Periodic minorants for the fluxonium potential 0.5φ² + cos φ + 0.5 cos 2φ

A Josephson junction shunted by an inductor, at half a flux quantum, has H = 4n² + V in units of its charging energy, with V = 0.5φ² + cos φ + 0.5 cos 2φ. Here n = −i d/dφ, and φ runs over the whole line. Bound the two lowest levels, E₀ and E₁.

Bounds, including those on π² and E₁ − E₀, are rounded outwards (lower ones down, upper ones up). Gaps come from the printed numbers.

Replacing the cosines by −1.5 leaves an oscillator of frequency √8, so E₀ ≥ −0.09 and E₁ ≥ 2.74. To do better, take a whole number M, put z = cos(φ/M), and keep the first J of the positive terms in φ² = M²[2(1 − z) + (1/3)(1 − z)² + (4/45)(1 − z)³ + …], for |φ| ≤ πM. Neumann cuts at ±πM only lower the levels, so in each parity the lesser of the inner level and the least V outside is a lower bound. With M = 2, V > 18.1 outside, as π² > 9.8, and J = 1 gives V ≥ 4z⁴ − 2z² − 4z + 3.5 inside. The inner problem's lowest even and odd states ψ have the sign of a factor G, so μₜ = ∫zᵗGψ dφ are moments of a positive measure (Handy and Bessis). Write (H − E)Gh(z) = GR, with primes for d/dz. Then ∫GRψ dφ = 0 is their recursion.
For E₀, with G = 1 and μ₀ = 1:
  R = (z² − 1)h″ + zh′ + (4z⁴ − 2z² − 4z + 3.5 − E)h
  4μₜ₊₄ − 2μₜ₊₂ − 4μₜ₊₁ + [0.5(2t² + 7) − E]μₜ − t(t − 1)μₜ₋₂ = 0
  μ₄ = −0.875 + 0.25E + μ₁ + 0.5μ₂
  μ₅ = −1.125μ₁ + 0.25Eμ₁ + μ₂ + 0.5μ₃
  μ₆ = (1 + 2E + 8μ₁ − 26μ₂ + 4Eμ₂ + 16μ₃)/16
At E = 1.55,
  h = −z⁴ + 1.5z² + 1.6z + 1.7
  h′ = −4z³ + 3z + 1.6
  h″ = −12z² + 3
  R = −4z⁸ + 8z⁶ + 10.4z⁵ − 14.15z⁴ − 9.2z³ + 11.125z² − 2.08z + 0.315
R is positive for −1 < z < 1, with minimum 0.088 at z ≈ 0.835. As h > 0 too, the local energy E + R/h exceeds E, and E₀ > 1.55 (Barta).
For E₁, with G = sin(φ/4) and μ₀ = 1:
  R = (z² − 1)h″ + (2z + 1)h′ + (4z⁴ − 2z² − 4z + 3.75 − E)h
  4μₜ₊₄ − 2μₜ₊₂ − 4μₜ₊₁ + [0.25(4t² + 4t + 15) − E]μₜ + tμₜ₋₁ − t(t − 1)μₜ₋₂ = 0
  μ₄ = (−15 + 4E + 16μ₁ + 8μ₂)/16
  μ₅ = (−4 − 23μ₁ + 4Eμ₁ + 16μ₂ + 8μ₃)/16
  μ₆ = (1 + 4E − 70μ₂ + 8Eμ₂ + 32μ₃)/32
At E = 3.48,
  h = −z⁶ − 3z⁵ − 2.1z⁴ + 3.2z³ + 11.9z² + 20.4z + 12.73
  h′ = −6z⁵ − 15z⁴ − 8.4z³ + 9.6z² + 23.8z + 20.4
  h″ = −30z⁴ − 60z³ − 25.2z² + 19.2z + 23.8
  R = −4z¹⁰ − 12z⁹ − 6.4z⁸ + 22.8z⁷ + 21.53z⁶ − 13.21z⁵ − 13.247z⁴ + 2.464z³ + 2.353z² − 0.012z + 0.0371
R is positive for −1 < z < 1, with minimum 0.024 at z ≈ −0.620. Also h > 0, so E₁ > 3.48.

The table has the best bounds found for other M and J too, each with an exactly checked h. Diagonalization guides the choice of M, E and the highest moment, and the times leave out the lower orders run first. The gap is from E₀'s lower bound to its best upper bound, which is given below, relative to E₁ − E₀ ≈ 2.03.

M | J | highest moment in either parity | E₀ ≥ | E₁ ≥ | gap | seconds
2 | 1 | 12 | 1.73 | 3.48 | 0.057 | 0.2
2 | 2 | 16 | 1.821 | 3.77 | 0.012 | 0.3
3 | 1 | 20 | 1.798 | 3.71 | 0.023 | 0.4
3 | 3 | 24 | 1.84450 | 3.8735 | 4.1×10⁻⁴ | 0.7
4 | 4 | 32 | 1.845319 | 3.87755 | 1.1×10⁻⁵ | 1
5 | 8 | 40 | 1.845341992 | 3.87768415 | 3.2×10⁻⁸ | 3

For M = 3 and J = 3 the potential is 16z⁶ − 24z⁴ + 3.6z³ + 11.7z² − 16.2z + 10.4. Moments up to z⁸, z¹², z¹⁶, z²⁰ and z²⁴ give E₀ ≥ 1.24, 1.782, 1.8408, 1.84446 and 1.84450.

From above, a Gaussian of variance v, and φ times it, have the energies
  1/v + 0.5v + exp(−0.5v) + 0.5 exp(−2v)
  3/v + 1.5v + (1 − v) exp(−0.5v) + 0.5(1 − 4v) exp(−2v)

oscillator states of each parity | v | E₀ ≤ | E₁ ≤
1 | 2 | 1.878 | 4.07
4 | 1 | 1.845354 | 3.87784
12 | 0.7 | 1.845342056 | 3.87768435
45 | 0.6 | 1.845342056 | 3.87768435

So the best bounds put the transition energy E₁ − E₀ in [2.032342094, 2.032342358].